Young-diagram inequalities for the SU(3) chain of linked triangles

For each n ∈ ℤ, the sites aₙ, bₙ and cₙ have three states (colours), P swaps two sites, and

H = Σₙ [4 [P(aₙ, bₙ) + P(bₙ, cₙ) + P(aₙ, cₙ)] + 3 P(cₙ, aₙ₊₁)].

Bound the ground-state energy per cell, e, in exact rationals.

Bounds and percentage ranges are rounded outwards (lower ends down, upper ends up). The gap and percentages come from the printed bounds.

Averaged over n, let x = ⟨P(aₙ, bₙ) + P(bₙ, cₙ)⟩/2, y = ⟨P(aₙ, cₙ)⟩ and z = ⟨P(cₙ, aₙ₊₁)⟩, so that e = 8x + 4y + 3z. A block here is two groups of sites, with one coupling inside each and one between them. The sum P(A) of all swaps in a group equals Σ(column − row) over the boxes of its Young diagram, which has at most three rows and is written by row lengths. The swaps across are P(A; B) = P(A ∪ B) − P(A) − P(B), and α⊗β → γ gives the diagrams of A, B and A ∪ B. A block's lowest level, averaged over its images under the lattice's symmetries, is a linear inequality on the means, and a linear program combines these.

Single bonds give x ≥ −1, y ≥ −1 and z ≥ −1, so e ≥ −8 − 4 − 3 = −15. Such blocks of three gain nothing in x, y and z alone.

Blocks of four sites:
- P(a₁, b₁, a₂; c₁) is least for [21]⊗[1] → [211], at −2 − 0 = −2, so x + y + z ≥ −2 (the last optimum had −3).
Then e = 5x + 3(x + y + z) + y ≥ −5 − 6 − 1 = −12. An optimal point is x = −1, y = −1, z = 0. Such blocks of five or six gain nothing in x, y and z alone.

All two-group blocks of up to six among seven consecutive sites (ordered a₁, b₁, c₁, a₂, …), with 12 unknowns, stay at −12.

From above, take products of antisymmetrized blocks. A swap is −1 inside one, and between blocks its mean is the chance of equal colours. Periods of 1, 2, 3 and 4 cells were searched.
- Single sites, repeated every cell: give colour 1 to a₁, colour 2 to b₁ and colour 3 to c₁. Then x = 0, y = 0 and z = 0, so e ≤ 0.
- Pairs, repeated every cell: antisymmetrize b₁c₁ in colours {1, 2}; give colour 3 to a₁. Then x = (0 − 1)/2 = −1/2, y = 0 and z = 0, so e ≤ −4.
- Up to three sites, repeated every cell: antisymmetrize a₁b₁c₁ in a singlet. Then x = −1, y = −1 and z = 1/3, so e ≤ −11.

Numerically, weighted clusters of 9 sites certify e ≥ −11.3658 (0.6 s for the best cluster tried), and a matrix-product state of bond dimension 32 certifies e ≤ −11.36029 (1 s). The gap between the rational bounds −12 and −11 is 1.00, about 6.1% of the best upper bound's depth below the infinite-temperature energy of 5. By the numerical bounds, the rational lower bound's own error is 63 to 64% of that gap.

The matrix-product state has x = −0.976, y = −0.952 and z = 0.085 (uncertified). Its excess over −12 is the sum of each inequality's slack times its multiplier:

inequality | slack | multiplier | product
x ≥ −1 | 0.024 | 5 | 0.120
x + y + z ≥ −2 | 0.157 | 3 | 0.471
y ≥ −1 | 0.048 | 1 | 0.048

These products, from the rounded means, add up to 0.639.

With coupling J on the z bonds, e = 8x + 4y + Jz. Other blocks then matter too:
- 2P(a₁, c₁; b₁) − P(a₁, c₁) is least for [11]⊗[1] → [111], at 2(−3 + 1) − (−1) = −3, tied with [2]⊗[1] → [21], so 4x − y ≥ −3.

J | optimal x, y, z | e ≥
0 to 24/5 | −1, −1, 0 | −12
24/5 to 16 | −4/5, −1/5, −1 | −36/5 − J